An electron in a nanocrystal of cubic symmetry with 30 facets

In nm, the crystal is cut out by x ≤ 3 and 3x + y + z ≤ 14, with their images under every permutation and sign change of x, y and z. Bound the lowest eigenvalue λ of the continuum −∇² with hard walls, and the confinement energy 38.1λ/m meV for an effective mass of m = 0.2 electron masses.

Bounds are rounded outwards (lower ones down, upper ones up). Gaps, percentages and energies in meV come from the printed bounds.

facet | copies | corners | area | distance from (0, 0, 0) | copies×area/distance
x = 3 | 6 | (3, −3, −2), (3, −2, −3), (3, 2, −3), (3, 3, −2), (3, 3, 2), (3, 2, 3), (3, −2, 3), (3, −3, 2) | 34 | 3 | 68
3x + y + z = 14 | 24 | (3, 3, 2), (14/5, 14/5, 14/5), (3, 2, 3) | √11/10 | 14√11/11 | 66/35

The volume is 204 + 56/5 = 1076/5, and a ball of that volume has a lower level (Faber–Krahn), so λ ≥ 0.7141. A trial state that is constant on scaled copies of the surface gives λ ≤ π²Σ(area/distance)/(3×volume) ≈ π²×69.886/(3×215.20), at most 1.069.

The section at height z or −z has the area S = 36 for 0 ≤ z ≤ 2, 32 + 4z − z² for 2 ≤ z ≤ 14/5 and −164 + 144z − 26z² for 14/5 ≤ z ≤ 3. By Faber–Krahn in the plane it costs at least V = (2.4048255…)²π/S, so the lowest level of −f″ + Vf is a lower bound. With each slab's least V, integrate −f″ + Vf = 0.777f downwards from f(3) = 0:

down to z | largest S | V ≥ | −f′/f
2.8 | 35.36 | 0.513 | 4.98
2.6 | 35.64 | 0.509 | 2.46
2.4 | 35.84 | 0.506 | 1.61
2.2 | 35.96 | 0.505 | 1.18
2 | 36.00 | 0.504 | 0.908
1.8 | 36.00 | 0.504 | 0.721
1.6 | 36.00 | 0.504 | 0.582
1.4 | 36.00 | 0.504 | 0.472
1.2 | 36.00 | 0.504 | 0.381
1 | 36.00 | 0.504 | 0.303
0.8 | 36.00 | 0.504 | 0.234
0.6 | 36.00 | 0.504 | 0.171
0.4 | 36.00 | 0.504 | 0.113
0.2 | 36.00 | 0.504 | 0.057
0 | 36.00 | 0.504 | 0.0018

With no node and f still growing at the middle, λ ≥ 0.777. Among states even under x → −x, y → −y and z → −z, Liu's Crouzeix–Raviart bound (9225 faces) puts the first two levels above 0.780 and 2.51. Given the second, Lehmann–Goerisch turns each Ritz upper bound into a lower one, here with polynomials on 66 tetrahedra:

degree | functions | lower | upper | gap/upper | time
2 | 85 | 0.8202 | 0.8275 | 0.88% | 20 ms
3 | 288 | 0.82242 | 0.82258 | 0.019% | 40 ms
4 | 686 | 0.8224722 | 0.8224747 | 0.00030% | 0.1 s
6 | 2331 | 0.82247303 | 0.82247335 | 3.9×10⁻⁵% | 0.6 s

With 0.82247303 ≤ λ ≤ 0.82247335, the energy is 156.681 to 156.682 meV, of which Faber–Krahn proves 87% and the slices 94%. The lowest level that is odd under x → −x lies in [1.64491, 1.64500], by the same method, so it is 156.67 to 156.70 meV higher.